A two-dimensional donor in a disc with a magnetic field: hypervirial bounds

In effective atomic units, H = ½(−i∇ + A)² − 1/r acts in the 2D continuum region r < 4, with ψ = 0 at r = 4. The vector potential A_φ = 0.05r describes a uniform field B = 0.1. States go as e^(imφ). Use moments of the density to locate E, the second level with m = −2, and its force on the wall at r = R = 4, meaning −∂E/∂R at fixed potential. Levels are counted within that sector.

Bounds, including intermediate ones, are rounded outwards (lower ones down, upper ones up). Gaps come from the printed numbers.

Here ½(m/r + A_φ)² = 2/r² − 0.1 + 0.00125r². With r = 4x and e = 32E, u = √r × (radial function) obeys −u″ + Qu = eu, where Q = (15/4)/x² − 8/x − 16/5 + (16/25)x². Let ∫u² dx = 1 and w = u′(1)². For g(0) = 0, the commutator with g∂ + ∂g gives ⟨Dg⟩ = g(1)w, where Dg = ½g‴ + 2(e − Q)g′ − Q′g. So
  g = x: w = 2e + 8⟨1/x⟩ + 32/5 − (64/25)⟨x²⟩
  g = x²: w = 4e⟨x⟩ − (15/2)⟨1/x⟩ + 24 + (64/5)⟨x⟩ − (96/25)⟨x³⟩
  g = x³: w = 6e⟨x²⟩ − 12 + 40⟨x⟩ + (96/5)⟨x²⟩ − (128/25)⟨x⁴⟩
  g = x⁴: w = 8e⟨x³⟩ − (21/2)⟨x⟩ + 56⟨x²⟩ + (128/5)⟨x³⟩ − (32/5)⟨x⁵⟩
  g = x⁵: w = 10e⟨x⁴⟩ + 72⟨x³⟩ + 32⟨x⁴⟩ − (192/25)⟨x⁶⟩
  g = x⁶: w = 12e⟨x⁵⟩ + (45/2)⟨x³⟩ + 88⟨x⁴⟩ + (192/5)⟨x⁵⟩ − (224/25)⟨x⁷⟩
  g = x⁷: w = 14e⟨x⁶⟩ + 60⟨x⁴⟩ + 104⟨x⁵⟩ + (224/5)⟨x⁶⟩ − (256/25)⟨x⁸⟩
  g = x⁸: w = 16e⟨x⁷⟩ + (231/2)⟨x⁵⟩ + 120⟨x⁶⟩ + (256/5)⟨x⁷⟩ − (288/25)⟨x⁹⟩
If Dg > 0 inside and g(1) ≤ 0, the two sides have opposite signs, so no level has that e. Dg is linear in e, so checking two energies excludes all between. The windows below are placed knowing the levels, from local-energy bounds.

g = x − 5x² + 97x³ − 907x⁴ + 2920x⁵ − 4192x⁶ + 2791x⁷ − 705x⁸ has g(1) = 0 and
  x·Dg = e(2x − 20x² + 582x³ − 7256x⁴ + 29200x⁵ − 50304x⁶ + 39074x⁷ − 11280x⁸) + 91/2 − (6388/5)x + (26679/2)x² − (1223304/25)x³ + 92720x⁴ − (2712316/25)x⁵ + (107337/2)x⁶ + (90056/5)x⁷ + (36608/25)x⁸ − (714496/25)x⁹ + (40608/5)x¹⁰.
At e = 19 that is 91/2 − (6198/5)x + (25919/2)x² − (946854/25)x³ − 45144x⁴ + (11157684/25)x⁵ − (1804215/2)x⁶ + (3802086/5)x⁷ − (5321392/25)x⁸ − (714496/25)x⁹ + (40608/5)x¹⁰, which stays above 2.7 on 0 < x < 1, coming closest near x = 0.73.
At e = 28 that is 91/2 − (6108/5)x + (25559/2)x² − (815904/25)x³ − 110448x⁴ + (17727684/25)x⁵ − (2709687/2)x⁶ + (5560416/5)x⁷ − (7859392/25)x⁸ − (714496/25)x⁹ + (40608/5)x¹⁰, which stays above 2.8 on 0 < x < 1, coming closest near x = 0.36.
This excludes 19 ≤ e ≤ 28.

g = 2x − 36x² + 318x³ − 1570x⁴ + 4369x⁵ − 6981x⁶ + 6356x⁷ − 3068x⁸ + 610x⁹ has g(1) = 0 and
  x·Dg = e(4x − 144x² + 1908x³ − 12560x⁴ + 43690x⁵ − 83772x⁶ + 88984x⁷ − 49088x⁸ + 10980x⁹) + 286 − (23336/5)x + (143721/5)x² − (2045488/25)x³ + (5872087/50)x⁴ − (2369704/25)x⁵ + (243238/5)x⁶ + (3872/25)x⁷ − (289296/25)x⁸ − (748736/25)x⁹ + (883584/25)x¹⁰ − 7808x¹¹.
At e = 32 that is 286 − (22696/5)x + (120681/5)x² − (519088/25)x³ − (14223913/50)x⁴ + (32582296/25)x⁵ − (13160282/5)x⁶ + (71191072/25)x⁷ − (39559696/25)x⁸ + (8035264/25)x⁹ + (883584/25)x¹⁰ − 7808x¹¹, which stays above 0.9 on 0 < x < 1, coming closest near x = 0.45.
At e = 38 that is 286 − (22576/5)x + (116361/5)x² − (232888/25)x³ − (17991913/50)x⁴ + (39135796/25)x⁵ − (15673442/5)x⁶ + (84538672/25)x⁷ − (46922896/25)x⁸ + (9682264/25)x⁹ + (883584/25)x¹⁰ − 7808x¹¹, which stays above 0.81 on 0 < x < 1, coming closest near x = 0.38.
This excludes 32 ≤ e ≤ 38.

Local-energy bounds show that the second level is the only one between e = 38 and 81, with the next Δ ≈ 61.8 higher. For each degree of g, linear programs extend chains of excluded windows inwards from those two values until the steps become small, each aimed part of the way to the known level and checked exactly. On what is left, any g with g(1) = 1 puts w between the extremes of Dg.
degree | new windows | e ≥ | e ≤ | gap/Δ | w ≥ | w ≤ | seconds
4 | 0 | 38 | 81 | 0.70 | – | – | 0.05
6 | 0 | 38 | 81 | 0.70 | – | – | 0.07
8 | 0 | 38 | 81 | 0.70 | – | – | 0.1
10 | 5 | 46 | 81 | 0.57 | – | – | 0.2
12 | 17 | 49.2 | 51.7 | 0.040 | 122.0 | 126.8 | 0.7
14 | 13 | 50.09 | 50.36 | 0.0044 | 123.69 | 124.22 | 0.8
16 | 14 | 50.191 | 50.209 | 2.9e-4 | 123.885 | 123.922 | 1
The best of these give 1.56846 ≤ E ≤ 1.56904, and the force w/(2R³) = w/128 lies between 0.96785 and 0.96815.

The eigenfunction has e ≈ 50.2, ⟨1/x⟩ ≈ 2.253, ⟨x⟩ ≈ 0.5515 and ⟨x²⟩ ≈ 0.3585 (uncertified), so the first relation reads w ≈ 100.4 + 18.0 + 6.4 − 0.9 ≈ 124.